LiH³⁺ at a bond length of 0.8, 3dπ state: a lower bound for an excited state, by cutting at its nodes

An electron moves around two fixed nuclei on the z axis: A, of charge 3, at z = −0.4, and B, of charge 1, at z = 0.4. Its distances are a from A and b from B. In atomic units, without the constant Coulomb energy between A and B,
  H = −∇²/2 + V, with V = −3/a − 1/b.
Use the prolate spheroidal coordinates λ = 5(a + b)/4 and μ = 5(a − b)/4, and let p = λ² − μ², so that λ ≥ 1, −1 ≤ μ ≤ 1 and V = 5μ/p − 10λ/p. The eigenfunctions with angular momentum 1 about the axis can be taken to be (x + iy) times a function of λ times a function of μ. E is the energy of the one with no nodes in λ and one node in μ, named here by its united-atom limit. Numerically, E ≈ −0.897506 (computed). The task is to prove E ≥ −0.9 without a basis set.

With the factor x + iy taken out, 0.32p(H + 0.9) acts as the sum of
  L = −(λ² − 1)∂²/∂λ² − 4λ∂/∂λ + 0.288λ² − 3.2λ and
  M = −(1 − μ²)∂²/∂μ² + 4μ∂/∂μ + 1.6μ − 0.288μ².
Let F be L's eigenvalue with no nodes, and G be M's with one node. If −0.9 is replaced by a higher energy, F + G falls, because p > 0, and it vanishes at E. So the claim is that F + G ≥ 0. Numerically F ≈ −3.8876 and G ≈ 3.9083, so the two lower bounds can afford to lose 0.0207 between them.

To bound an eigenvalue with n nodes, cut the range at any n points. Vanishing there is n conditions, so by the min–max principle the eigenvalue is at least the lowest of the pieces' own lowest eigenvalues, for functions that vanish at the cuts. Nothing is lost if the cuts are at the true nodes. By Barta's inequality, a piece's lowest eigenvalue is at least the infimum of w = Lφ/φ, or Mφ/φ, for any smooth φ that is positive inside it. Take φ to be exp(−S) times a factor that vanishes at the cuts, with separate coefficients in S on each piece. Each round works on one variable, and first tries moving its cuts, if any are free to move. If there are none, or that wins back too little of the loss, it adds a term instead. The terms to try are drawn at random from a short list, with some constants sized from the computed mean of λ. They are judged by the total over the pieces, since moving the cuts can share out a gain. Optimized values are only computed. The losses come from the printed numbers, as does the final percentage, which is rounded up.

λ needs no cut.
On λ ≥ 1, with φ = exp(−αλ),
  w = −α²(λ² − 1) + (4α − 3.2)λ + 0.288λ².
The best choice is α ≈ 0.366, for which inf w ≈ −4.76.

First cut μ at the node of the united atom's spherical harmonic, μ = 0.
On −1 ≤ μ ≤ 0, with φ = −μ exp(−αμ),
  w = 2α(1 − μ²)/μ + 4 − α²(1 − μ²) + (1.6 − 4α)μ − 0.288μ².
The best choice is α ≈ 0.000, for which inf w ≈ 2.11.
On 0 ≤ μ ≤ 1, with φ = μ exp(−αμ),
  w = 2α(1 − μ²)/μ + 4 − α²(1 − μ²) + (1.6 − 4α)μ − 0.288μ².
The best choice is α ≈ 0.105, for which inf w ≈ 4.82.

Round 1. The bounds lose 0.87 on F and 1.8 on G, so work on G. The lowest piece is −1 ≤ μ ≤ 0. A piece's level rises as it shrinks, so adjust the cut numerically, towards equal bounds. Rounded, the new cut is at μ = −0.131, and inf w on the pieces is 3.781 and 3.782.

Round 2. The bounds lose 0.87 on F and 0.13 on G, so work on F. The best S is about 0.37λ, for which w is −1.84, −3.74, −4.63, 9.48 and 105.46 at λ = 1.3, 3.1, 6.6, 15.4 and 32.7. Try another term in S:
  term | inf w
  λ³ | not tried, as it would send w to −∞ for large λ
  ln(1 + λ) | −3.995
  1/λ | −4.490
  ln(λ) | −4.002
Keep ln(1 + λ), so that S = αλ + β ln(1 + λ).

Round 3. The bounds lose 0.11 on F and 0.13 on G, so work on G. An attempt to move the cut gains little. The piece whose bound is furthest below its own computed level is −0.131 ≤ μ ≤ 1, where the best S is about 0.2666μ, for which w is 4.00, 3.99, 3.96, 3.89 and 3.82 at μ = −0.1, 0.2, 0.4, 0.7 and 0.9. Try another term in S:
  term | inf w on each piece
  ln(1 + μ²) | 3.8731, 3.8967
  μ⁶ | 3.8547, 3.8665
  ln(2 − μ) | 3.8882, 3.9133
  μ³ | 3.8789, 3.8994
Keep ln(2 − μ), which has the highest total, so that S = αμ + β ln(2 − μ).

Round 4. The bounds lose 0.11 on F and 0.020 on G, so work on F. The best S is about 0.5366λ − 1.11 ln(1 + λ), for which w is −3.25, −3.90, −3.94, −3.05 and −0.76 at λ = 1.3, 3.1, 6.6, 15.4 and 32.7. Try another term in S:
  term | inf w
  1/(1 + λ) | −3.8921
  λ² | not tried, as it would send w to −∞ for large λ
  ln(5 + λ) | −3.9024
  1/λ | −3.9343
  λ³ | not tried, as it would send w to −∞ for large λ
Keep 1/(1 + λ), so that S = αλ + β ln(1 + λ) + γ/(1 + λ).

Round 5. The bounds lose 0.0045 on F and 0.020 on G, so work on G. The lowest piece is −1 ≤ μ ≤ −0.131. A piece's level rises as it shrinks, so adjust the cut numerically, towards equal bounds. Rounded, the new cut is at μ = −0.1325, and inf w on the pieces is 3.9018 and 3.9021.

The bounds are now about −3.8921 and 3.9018, whose sum is safely positive. So it is enough to prove F ≥ −3.897 and G ≥ 3.897. On each piece, try subsets of the terms, and keep the fewest that leave room for rounding. Round their coefficients one at a time, optimizing the rest again. With these rounded coefficients, each piece's inequality is one for a polynomial on an interval, and is proved by Bernstein subdivision:
  λ ≥ 1: φ = exp(−S) with S = 0.5346λ − 0.94 ln(1 + λ) + 1/(1 + λ) gives w ≥ −3.897
  −1 ≤ μ ≤ −0.1325: φ = (−0.1325 − μ) exp(−S) with S = 0.361μ + 0.2 ln(2 − μ) gives w ≥ 3.897
  −0.1325 ≤ μ ≤ 1: φ = (0.1325 + μ) exp(−S) with S = 0.312μ + 0.09 ln(2 − μ) gives w ≥ 3.897
Hence F + G ≥ 0, and E ≥ −0.9, which is within 0.28% of the computed E.